Borromean windows of AAAAB and its parts, in hollow wells

Particles move in the three-dimensional continuum at zero total momentum, with H = Σkᵢpᵢ² + gΣxᵢⱼ v(rᵢⱼ), p = −i∇ and v(r) = −r² exp(−r). Here k = ħ²/2m is 1 for A and 1 for B, and x is 0.5 for AA and 1 for AB. Like particles are bosons. For AAA, AAB, AAAA, AAAB and AAAAB, numbered as written, bound the critical g above which H has negative spectrum. Which can be bound while none of their parts is?

Bounds are rounded outwards (lower ones down, upper ones up), which can only narrow a proved window. The table's ratios come from the printed bounds, and are also rounded outwards.

Counting nodes at zero energy shows that p² + gv first binds at g₀ ∈ [0.21685, 0.21686]. So a pair binds at g₀(kᵢ + kⱼ)/x, which is in [0.8674, 0.8675] for AA and [0.4337, 0.4338] for AB.
If the kinetic energy T is at least Σaᵢⱼpᵢⱼ², with each pᵢⱼ conjugate to rᵢⱼ, then H ≥ 0 for g ≤ g₀ min(a/x). The naive shares (kᵢ + kⱼ)/(number of bodies − 1) drop each pair's overall motion, and Hall and Post's (kᵢ + kⱼ)(mᵢ + mⱼ)/Σm do not. Better still, take a simplex with squared edges Dᵢⱼ, put (Dⱼₗ − Dᵢₗ)/2Dᵢⱼ of each spectator's pₗ into pᵢⱼ, match T whenever pᵢ = −pⱼ and the rest vanish, and tune D until a is nearly proportional to x. Shares and their equations are exact rationals, used unrounded, and decimals of a/x are rounded down. In the other direction, a trial state has negative energy above g = ⟨T⟩/⟨−Σxv⟩.

AAA. For AA, the naive a/x = 2 gives 0.4337, and Hall and Post's 8/3 gives 0.5782. A Gaussian with ⟨r²⟩ ≈ 56.1 has ⟨T⟩ ≤ 0.1606 and ⟨Σxv⟩ ≤ −0.1908, so its energy is negative from g = 0.8418.

AAB. For AA and AB, the naive a/x = (2, 1) gives 0.2168, and Hall and Post's (8/3, 4/3) gives 0.2891. Edges D₁₂ = 26 and D₁₃ = 21 give p₁₂ = (p₁ − p₂)/2 and p₁₃ = (p₁ − p₃)/2 − (5/42)p₂. Matching needs
a₁₂ + (338/441) a₁₃ = 2
(1/4) a₁₂ + (505/441) a₁₃ = 2
so T = (668/841) p₁₂² + (1323/841) (p₁₃² + p₂₃²). Now a/x ≥ (1.588, 1.573), and nothing binds up to 0.3411. A Gaussian with ⟨r²⟩ ≈ (66.5, 54.2) has ⟨T⟩ ≤ 0.1575 and ⟨Σxv⟩ ≤ −0.3164, so its energy is negative from g = 0.4978.

AAAA. For AA, the naive a/x = 4/3 gives 0.2891, and Hall and Post's 2 gives 0.4337. A Gaussian with ⟨r²⟩ ≈ 56.1 has ⟨T⟩ ≤ 0.2409 and ⟨Σxv⟩ ≤ −0.3817, so its energy is negative from g = 0.6312.

AAAB. For AA and AB, the naive a/x = (4/3, 2/3) gives 0.1445, and Hall and Post's (2, 1) gives 0.2168. Edges D₁₂ = 5 and D₁₄ = 4 give p₁₂ = (p₁ − p₂)/2 and p₁₄ = (p₁ − p₄)/2 − (1/8)(p₂ + p₃). Matching needs
(3/2) a₁₂ + (25/32) a₁₄ = 2
(1/2) a₁₂ + (41/32) a₁₄ = 2
so T = (32/49) (p₁₂² + p₁₃² + p₂₃²) + (64/49) (p₁₄² + p₂₄² + p₃₄²). Now a/x ≥ (64/49, 64/49), and nothing binds up to 0.2832. A Gaussian with ⟨r²⟩ ≈ (65.2, 52.9) has ⟨T⟩ ≤ 0.2344 and ⟨Σxv⟩ ≤ −0.5681, so its energy is negative from g = 0.4127.

AAAAB. For AA and AB, the naive a/x = (1, 1/2) gives 0.1084, and Hall and Post's (8/5, 4/5) gives 0.1734. Edges D₁₂ = 44 and D₁₅ = 35 give p₁₂ = (p₁ − p₂)/2 and p₁₅ = (p₁ − p₅)/2 − (9/70)(p₂ + p₃ + p₄). Matching needs
2 a₁₂ + 0.7902 a₁₅ ≈ 2
(3/4) a₁₂ + 1.4139 a₁₅ ≈ 2
so T ≈ 0.5581 (p₁₂² + p₁₃² + p₁₄² + p₂₃² + p₂₄² + p₃₄²) + 1.119 (p₁₅² + p₂₅² + p₃₅² + p₄₅²). Now a/x ≥ (1.116, 1.118), and nothing binds up to 0.2420. A Gaussian with ⟨r²⟩ ≈ (64.2, 51.8) has ⟨T⟩ ≤ 0.3117 and ⟨Σxv⟩ ≤ −0.8825, so its energy is negative from g = 0.3533.

Sums of correlated Gaussians (their number and time in brackets) give upper bounds. The last column is the critical g relative to the g at which one of the cluster's pairs first binds, so it is at most 1.
cluster | critical g ≥ | ≤, small basis | ≤, large basis | ratio
AAA | 0.5782 | 0.6898 (8, 0.3 s) | 0.6889 (32, 3.8 s) | [0.666, 0.795]
AAB | 0.3411 | 0.4013 (8, 0.2 s) | 0.3990 (32, 1.3 s) | [0.786, 0.920]
AAAA | 0.4337 | 0.5485 (6, 1.0 s) | 0.5477 (28, 21 s) | [0.499, 0.632]
AAAB | 0.2832 | 0.3551 (6, 0.4 s) | 0.3524 (28, 5.5 s) | [0.652, 0.813]
AAAAB | 0.2420 | 0.3126 (6, 2.2 s) | 0.3115 (28, 41 s) | [0.557, 0.719]
AAA is bound with no bound part for 0.6889 < g ≤ 0.8674. AAB is bound with no bound part for 0.3990 < g ≤ 0.4337. AAAA is bound with no bound part for 0.5477 < g ≤ 0.5782. AAAB has negative spectrum before any pair does, but AAB is only excluded up to 0.3411, so which of them binds first is undecided. AAAAB has negative spectrum before any pair does, but AAAB is only excluded up to 0.2832, so which of them binds first is undecided.